Matching powers in a factorization for a sextic potential in three dimensions

(a) A particle in three dimensions has H = −∇² + V with V = 9r⁶/4 − 3r⁴ − 14r² (ħ²/2m = 1). E₀ is its lowest energy with angular momentum ℓ = 3. Choose the factorization so as to cancel as much of V as possible. Does it give E₀ exactly?
(b) As in (a), with V = 4r⁶ − 4r⁴ − 39r²/2.
(c) As in (a), with V = 9r⁶ − 6r⁴ − 61r²/2.

Bounds are rounded outwards (lower ones down, upper ones up). Gaps and percentages come from the rounded numbers as printed.

(a) Writing ψ = r³Yf(r), with Y a spherical harmonic, makes f a radial function in 9 dimensions, with ∇²f = f″ + 8f′/r and weight r⁸.

For real W(r), integrating ‖f′ + Wf‖² by parts gives H = A†A + U, with A = d/dr + W and U = V + div W − W², where div W = W′ + 8W/r (it is enough to treat f that vanish near r = 0). As A†A ≥ 0, E₀ ≥ inf U, and a number lies under U if the difference can be written with no negative term. Take W = ar³ + br, and cancel the coefficients in U of
  r⁶: 9/4 − a² = 0, take a = 3/2
  r⁴: −2ab − 3 = −3b − 3 = 0, so b = −1

With W = 3r³/2 − r,
  div W = 33r²/2 − 9 and W² = 9r⁶/4 − 3r⁴ + r²
  U = 3r²/2 − 9
  U + 9 = 3r²/2 ≥ 0
so E₀ ≥ −9, though not with equality, as U isn't constant.

It pays to cancel less. For W = 9r³/8,
  div W = 99r²/8 and W² = 81r⁶/64
  U = 63r⁶/64 − 3r⁴ − 13r²/8
  U + 23/3 = 63r⁶/64 − 3r⁴ − 13r²/8 + 23/3 = (r² − 7/3)²(63r²/64 + 383/768) + (841/768)(r² − 185/87)² ≥ 0
so E₀ ≥ −23/3 > −7.67.

Upper bound. The mean energy of any trial state is at least E₀. Take f = φ = r⁷ e^(−3r²), so that f′/φ = 7/r − 6r. Averaging over the normalized φ², ⟨rⁿ⁺²⟩/⟨rⁿ⟩ = (n + 23)/12, so ⟨1/r²⟩ = 4/7, ⟨r²⟩ = 23/12, ⟨r⁴⟩ = 575/144 and ⟨r⁶⟩ = 575/64. Then
  kinetic = ⟨36r² − 84 + 49/r²⟩ = 69 − 84 + 28 = 13
  potential = ⟨9r⁶/4 − 3r⁴ − 14r²⟩ = 5175/256 − 575/48 − 161/6 = −4761/256
and E₀ ≤ 13 − 4761/256 = −1433/256 < −5.59.

So −7.67 ≤ E₀ ≤ −5.59, a gap of 13% of the height above the bottom of the well (16.0). Numerically (uncertified) E₀ ≈ −6.064. On the same scale the lower bounds −9.00 and −7.67 miss it by 18% and 10%, and the upper by 3.0%.

(b) Take W = ar³ + br, and cancel the coefficients in U of
  r⁶: 4 − a² = 0, take a = 2
  r⁴: −2ab − 4 = −4b − 4 = 0, so b = −1

With W = 2r³ − r,
  div W = 22r² − 9 and W² = 4r⁶ − 4r⁴ + r²
  U = 3r²/2 − 9
  U + 9 = 3r²/2 ≥ 0
so E₀ ≥ −9, though not with equality, as U isn't constant.

It pays to cancel less. For W = 19r³/10 − 29r/40,
  div W = 209r²/10 − 261/40 and W² = 361r⁶/100 − 551r⁴/200 + 841r²/1600
  U = 39r⁶/100 − 249r⁴/200 + 1399r²/1600 − 261/40
  U + 27/4 = (39/100)r²(r² − 7/4)² + (3/25)(r² − 4/3)² + 7/600 ≥ 0
so E₀ ≥ −27/4 = −6.75.

Upper bound. Take f = φ = r⁵ e^(−3r²), so that f′/φ = 5/r − 6r. Averaging over the normalized φ², ⟨rⁿ⁺²⟩/⟨rⁿ⟩ = (n + 19)/12, so ⟨1/r²⟩ = 12/17, ⟨r²⟩ = 19/12, ⟨r⁴⟩ = 133/48 and ⟨r⁶⟩ = 3059/576. Then
  kinetic = ⟨36r² − 60 + 25/r²⟩ = 57 − 60 + 300/17 = 249/17
  potential = ⟨4r⁶ − 4r⁴ − 39r²/2⟩ = 3059/144 − 133/12 − 247/8 = −2983/144
and E₀ ≤ 249/17 − 2983/144 = −14855/2448 < −6.06.

So −6.75 ≤ E₀ ≤ −6.06, a gap of 3.7% of the height above the bottom of the well (18.6). Numerically (uncertified) E₀ ≈ −6.513. On the same scale the lower bounds −9.00 and −6.75 miss it by 13% and 1.3%, and the upper by 2.4%.

(c) Take W = ar³ + br, and cancel the coefficients in U of
  r⁶: 9 − a² = 0, take a = 3
  r⁴: −2ab − 6 = −6b − 6 = 0, so b = −1

With W = 3r³ − r,
  div W = 33r² − 9 and W² = 9r⁶ − 6r⁴ + r²
  U = 3r²/2 − 9
  U + 9 = 3r²/2 ≥ 0
so E₀ ≥ −9, though not with equality, as U isn't constant.

It pays to cancel less. For W = 73r³/25 − 39r/50,
  div W = 803r²/25 − 351/50 and W² = 5329r⁶/625 − 2847r⁴/625 + 1521r²/2500
  U = 296r⁶/625 − 903r⁴/625 + 2529r²/2500 − 351/50
  U + 359/50 = (296/625)r²(r² − 13/8)² + (59/625)(r² − 1195/944)² + 659/75520 ≥ 0
so E₀ ≥ −359/50 = −7.18.

Upper bound. Take f = φ = r^(11/2) e^(−15r²/4), so that f′/φ = 11/(2r) − 15r/2. Averaging over the normalized φ², ⟨rⁿ⁺²⟩/⟨rⁿ⟩ = (n + 20)/15, so ⟨1/r²⟩ = 5/6, ⟨r²⟩ = 4/3, ⟨r⁴⟩ = 88/45 and ⟨r⁶⟩ = 704/225. Then
  kinetic = ⟨225r²/4 − 165/2 + 121/(4r²)⟩ = 75 − 165/2 + 605/24 = 425/24
  potential = ⟨9r⁶ − 6r⁴ − 61r²/2⟩ = 704/25 − 176/15 − 122/3 = −606/25
and E₀ ≤ 425/24 − 606/25 = −3919/600 < −6.53.

So −7.18 ≤ E₀ ≤ −6.53, a gap of 2.8% of the height above the bottom of the well (23.0). Numerically (uncertified) E₀ ≈ −7.023. On the same scale the lower bounds −9.00 and −7.18 miss it by 8.6% and 0.68%, and the upper by 2.1%.